Casimir bounds for a Heisenberg magnet in a field on a graph of five sites and six bonds

Site i has spin sᵢ and spin vector Sᵢ (ħ = 1). Enclose the lowest eigenvalue E₀ of
  H = 2S₁·S₂ + 3S₁·S₃ + S₂·S₃ + 2S₂·S₄ + 3S₃·S₄ + 2S₃·S₅ − 21Σᵢ Sᵢᶻ, with spin 5/2 on sites 1, 3 and 4; 1/2 on sites 2 and 5

Bounds are rounded outwards (lower ones down, upper ones up). Percentages come from the rounded numbers as printed.

Giving each term its own lowest eigenvalue, E₀ ≥ −973/4. Larger blocks can do better, and the addition of angular momenta solves some of them.

If the spins of two groups of sites add up to p ≥ q, the scalar product of their spin vectors is at least −q(p + 1). Two groups of sites whose spins add up to p and q have, at total spin S, a scalar product of at least [S(S+1) − p(p+1) − q(q+1)]/2. When a block's field μ equals one of its allowed values of S, S(S+1)/2 − μS is least there. Allowing single bonds to take shares of the field, write H as the sum of the left sides in
  2(−S₁·S₂) ≥ −5/2
  −S₂·S₄ ≥ −5/4
  21(−S₅ᶻ) ≥ −21/2
  4[S₁·S₂ − 3(S₁ + S₂)ᶻ] ≥ 4[(12 − 35/4 − 3/4)/2 − 9] = −31
  3[S₁·S₃ − 3(S₁ + S₃)ᶻ] ≥ 3[(12 − 2·(35/4))/2 − 9] = −141/4
  S₂·S₃ ≥ −(1/2)·(7/2) = −7/4
  3[S₂·S₄ − 3(S₂ + S₄)ᶻ] ≥ 3[(12 − 3/4 − 35/4)/2 − 9] = −93/4
  3[S₃·S₄ − 4(S₃ + S₄)ᶻ] ≥ 3[(20 − 2·(35/4))/2 − 16] = −177/4
  2S₃·S₅ ≥ −2·(1/2)·(7/2) = −7/2
The shared terms add up: −2 + 4 = 2 for S₁·S₂; −1 + 3 = 2 for S₂·S₄; −4·3 − 3·3 = −21 for S₁ᶻ, S₂ᶻ; −3·3 − 3·4 = −21 for S₃ᶻ, S₄ᶻ. So E₀ ≥ −613/4 = −153.25.

Allowing stars (a site with some of its neighbours), write H as the sum of the left sides in
  (83/10)(−S₅ᶻ) ≥ −83/20
  (6/5)[S₁·S₂ − 3(S₁ + S₂)ᶻ] ≥ (6/5)[(12 − 35/4 − 3/4)/2 − 9] = −93/10
  (6/5)[S₂·S₄ − 3(S₂ + S₄)ᶻ] ≥ (6/5)[(12 − 3/4 − 35/4)/2 − 9] = −93/10
  (4/5)[S₁·(S₂ + S₃) − (9/2)(S₁ + S₂ + S₃)ᶻ] ≥ (4/5)[(99/4 − 35/4 − 12)/2 − 81/4] = −73/5
  (1/5)[S₃·(S₁ + S₄) − (11/2)(S₁ + S₃ + S₄)ᶻ] ≥ (1/5)[(143/4 − 35/4 − 30)/2 − 121/4] = −127/20
  (9/10)[S₃·(S₁ + S₄ + S₅) − 6(S₁ + S₃ + S₄ + S₅)ᶻ] ≥ (9/10)[(42 − 35/4 − 143/4)/2 − 36] = −1341/40
  (1/10)[S₃·(S₁ + S₄ + S₅) − 7(S₁ + S₃ + S₄ + S₅)ᶻ] ≥ (1/10)[(56 − 35/4 − 143/4)/2 − 49] = −173/40
  (9/10)[S₃·(S₁ + S₂ + S₄ + S₅) − (13/2)(S₁ + S₂ + S₃ + S₄ + S₅)ᶻ] ≥ (9/10)[(195/4 − 35/4 − 42)/2 − 169/4] = −1557/40
  (1/10)[S₃·(S₁ + S₂ + S₄ + S₅) − (15/2)(S₁ + S₂ + S₃ + S₄ + S₅)ᶻ] ≥ (1/10)[(255/4 − 35/4 − 42)/2 − 225/4] = −199/40
  (4/5)[S₄·(S₂ + S₃) − (9/2)(S₂ + S₃ + S₄)ᶻ] ≥ −73/5
Here −83/10 − (9/10)·6 − (1/10)·7 − (9/10)·(13/2) − (1/10)·(15/2) = −21 for S₅ᶻ; 6/5 + 4/5 = 2 for S₁·S₂, S₂·S₄; −(6/5)·3 − (4/5)·(9/2) − (1/5)·(11/2) − (9/10)·6 − (1/10)·7 − (9/10)·(13/2) − (1/10)·(15/2) = −21 for S₁ᶻ; −(6/5)·3 − (6/5)·3 − (4/5)·(9/2) − (9/10)·(13/2) − (1/10)·(15/2) − (4/5)·(9/2) = −21 for S₂ᶻ; −(6/5)·3 − (1/5)·(11/2) − (9/10)·6 − (1/10)·7 − (9/10)·(13/2) − (1/10)·(15/2) − (4/5)·(9/2) = −21 for S₄ᶻ; 4/5 + 1/5 + 9/10 + 1/10 + 9/10 + 1/10 = 3 for S₁·S₃; −(4/5)·(9/2) − (1/5)·(11/2) − (9/10)·6 − (1/10)·7 − (9/10)·(13/2) − (1/10)·(15/2) − (4/5)·(9/2) = −21 for S₃ᶻ; 1/5 + 9/10 + 1/10 + 9/10 + 1/10 + 4/5 = 3 for S₃·S₄; 9/10 + 1/10 + 9/10 + 1/10 = 2 for S₃·S₅; 9/10 + 1/10 = 1 for S₂·S₃. So E₀ ≥ −140.05.

Over all pairs of a group with total spin S, Σ Sᵢ·Sⱼ = [S(S+1) − Σ sᵢ(sᵢ+1)]/2. Allowing fully connected groups, write H as the sum of the left sides in
  (33/5)(−S₂ᶻ) ≥ −33/10
  (83/10)(−S₅ᶻ) ≥ −83/20
  (6/5)[S₁·S₂ − 3(S₁ + S₂)ᶻ] ≥ −93/10
  (6/5)[S₂·S₄ − 3(S₂ + S₄)ᶻ] ≥ −93/10
  (3/5)[S₁·(S₂ + S₃) − (9/2)(S₁ + S₂ + S₃)ᶻ] ≥ (3/5)[(99/4 − 35/4 − 12)/2 − 81/4] = −219/20
  (1/5)[S₃·(S₁ + S₄) − (11/2)(S₁ + S₃ + S₄)ᶻ] ≥ −127/20
  (13/10)[S₃·(S₁ + S₄ + S₅) − 6(S₁ + S₃ + S₄ + S₅)ᶻ] ≥ (13/10)[(42 − 35/4 − 143/4)/2 − 36] = −1937/40
  (7/10)[S₃·(S₁ + S₄ + S₅) − 7(S₁ + S₃ + S₄ + S₅)ᶻ] ≥ (7/10)[(56 − 35/4 − 143/4)/2 − 49] = −1211/40
  (1/5)[S₁·S₂ + S₁·S₃ + S₂·S₃ − (9/2)(S₁ + S₂ + S₃)ᶻ] ≥ (1/5)[(99/4 − 2·(35/4) − 3/4)/2 − 81/4] = −17/5
  (4/5)[S₂·S₃ + S₂·S₄ + S₃·S₄ − (9/2)(S₂ + S₃ + S₄)ᶻ] ≥ (4/5)[(99/4 − 3/4 − 2·(35/4))/2 − 81/4] = −68/5
Here −33/5 − (6/5)·3 − (6/5)·3 − (3/5)·(9/2) − (1/5)·(9/2) − (4/5)·(9/2) = −21 for S₂ᶻ; −83/10 − (13/10)·6 − (7/10)·7 = −21 for S₅ᶻ; 6/5 + 3/5 + 1/5 = 2 for S₁·S₂; −(6/5)·3 − (3/5)·(9/2) − (1/5)·(11/2) − (13/10)·6 − (7/10)·7 − (1/5)·(9/2) = −21 for S₁ᶻ; 6/5 + 4/5 = 2 for S₂·S₄; −(6/5)·3 − (1/5)·(11/2) − (13/10)·6 − (7/10)·7 − (4/5)·(9/2) = −21 for S₄ᶻ; 3/5 + 1/5 + 13/10 + 7/10 + 1/5 = 3 for S₁·S₃; −(3/5)·(9/2) − (1/5)·(11/2) − (13/10)·6 − (7/10)·7 − (1/5)·(9/2) − (4/5)·(9/2) = −21 for S₃ᶻ; 1/5 + 13/10 + 7/10 + 4/5 = 3 for S₃·S₄; 13/10 + 7/10 = 2 for S₃·S₅; 1/5 + 4/5 = 1 for S₂·S₃. So E₀ ≥ −139.05.

Allowing bipartite blocks (two groups with every bond between them), write H as the sum of the left sides in
  (9/4)(−S₂ᶻ) ≥ −9/8
  (75/8)(−S₅ᶻ) ≥ −75/16
  (5/8)[S₁·S₂ − 3(S₁ + S₂)ᶻ] ≥ (5/8)[(12 − 35/4 − 3/4)/2 − 9] = −155/32
  (5/8)[S₂·S₄ − 3(S₂ + S₄)ᶻ] ≥ (5/8)[(12 − 3/4 − 35/4)/2 − 9] = −155/32
  (3/8)[S₃·(S₁ + S₂ + S₅) − 5(S₁ + S₂ + S₃ + S₅)ᶻ] ≥ (3/8)[(30 − 35/4 − 63/4)/2 − 25] = −267/32
  S₃·(S₁ + S₄ + S₅) − 6(S₁ + S₃ + S₄ + S₅)ᶻ ≥ (42 − 35/4 − 143/4)/2 − 36 = −149/4
  (3/8)[S₃·(S₂ + S₄ + S₅) − 5(S₂ + S₃ + S₄ + S₅)ᶻ] ≥ −267/32
  (1/4)[S₃·(S₁ + S₂ + S₄ + S₅) − (15/2)(S₁ + S₂ + S₃ + S₄ + S₅)ᶻ] ≥ (1/4)[(255/4 − 35/4 − 42)/2 − 225/4] = −199/16
  (1/4)[(S₁ + S₄)·(S₂ + S₃) − 6(S₁ + S₂ + S₃ + S₄)ᶻ] ≥ (1/4)[(42 − 30 − 12)/2 − 36] = −9
  (9/8)[(S₁ + S₄)·(S₂ + S₃) − 7(S₁ + S₂ + S₃ + S₄)ᶻ] ≥ (9/8)[(56 − 30 − 12)/2 − 49] = −189/4
Here −9/4 − (5/8)·3 − (5/8)·3 − (3/8)·5 − (3/8)·5 − (1/4)·(15/2) − (1/4)·6 − (9/8)·7 = −21 for S₂ᶻ; −75/8 − (3/8)·5 − 1·6 − (3/8)·5 − (1/4)·(15/2) = −21 for S₅ᶻ; 5/8 + 1/4 + 9/8 = 2 for S₁·S₂, S₂·S₄; −(5/8)·3 − (3/8)·5 − 1·6 − (1/4)·(15/2) − (1/4)·6 − (9/8)·7 = −21 for S₁ᶻ; −(5/8)·3 − 1·6 − (3/8)·5 − (1/4)·(15/2) − (1/4)·6 − (9/8)·7 = −21 for S₄ᶻ; 3/8 + 1 + 1/4 + 1/4 + 9/8 = 3 for S₁·S₃; 3/8 + 3/8 + 1/4 = 1 for S₂·S₃; 3/8 + 1 + 3/8 + 1/4 = 2 for S₃·S₅; −(3/8)·5 − 1·6 − (3/8)·5 − (1/4)·(15/2) − (1/4)·6 − (9/8)·7 = −21 for S₃ᶻ; 1 + 3/8 + 1/4 + 1/4 + 9/8 = 3 for S₃·S₄. So E₀ ≥ −1105/8 = −138.125.

For an upper bound, take the state with
  S₁ + S₂ + S₄ (spin 11/2) and S₃ coupled to spin 6 up, with scalar product −5/4 and ⟨S₁ᶻ⟩ = ⟨S₄ᶻ⟩ = 345/154, ⟨S₂ᶻ⟩ = 69/154, ⟨S₃ᶻ⟩ = 15/14
  S₅ᶻ = 1/2
In a group of sites at its largest spin p, Sᵢ acts as sᵢ/p times the group's spin, and an inner bond gives sᵢsⱼ. The moments follow from a rule: if spins p and q are coupled to total spin S with Sᶻ = S, the first has the mean z component [S(S+1) + p(p+1) − q(q+1)]/(2S + 2). A bond between separate factors of the state gives ⟨Sᵢᶻ⟩⟨Sⱼᶻ⟩. This gives ⟨H⟩ = 2·(5/4) + 3·(−25/44) − 5/44 + 2·(5/4) + 3·(−25/44) + 2·(15/14)·(1/2) − 21·(13/2) ≤ −133.9512.

Hence −138.125 ≤ E₀ ≤ −133.9512, a gap of 3.1% of the trial energy's depth below the spectrum's mean (at 0). Numerically (uncertified) E₀ ≈ −135.4294, so the lower bound has 65% of the slack.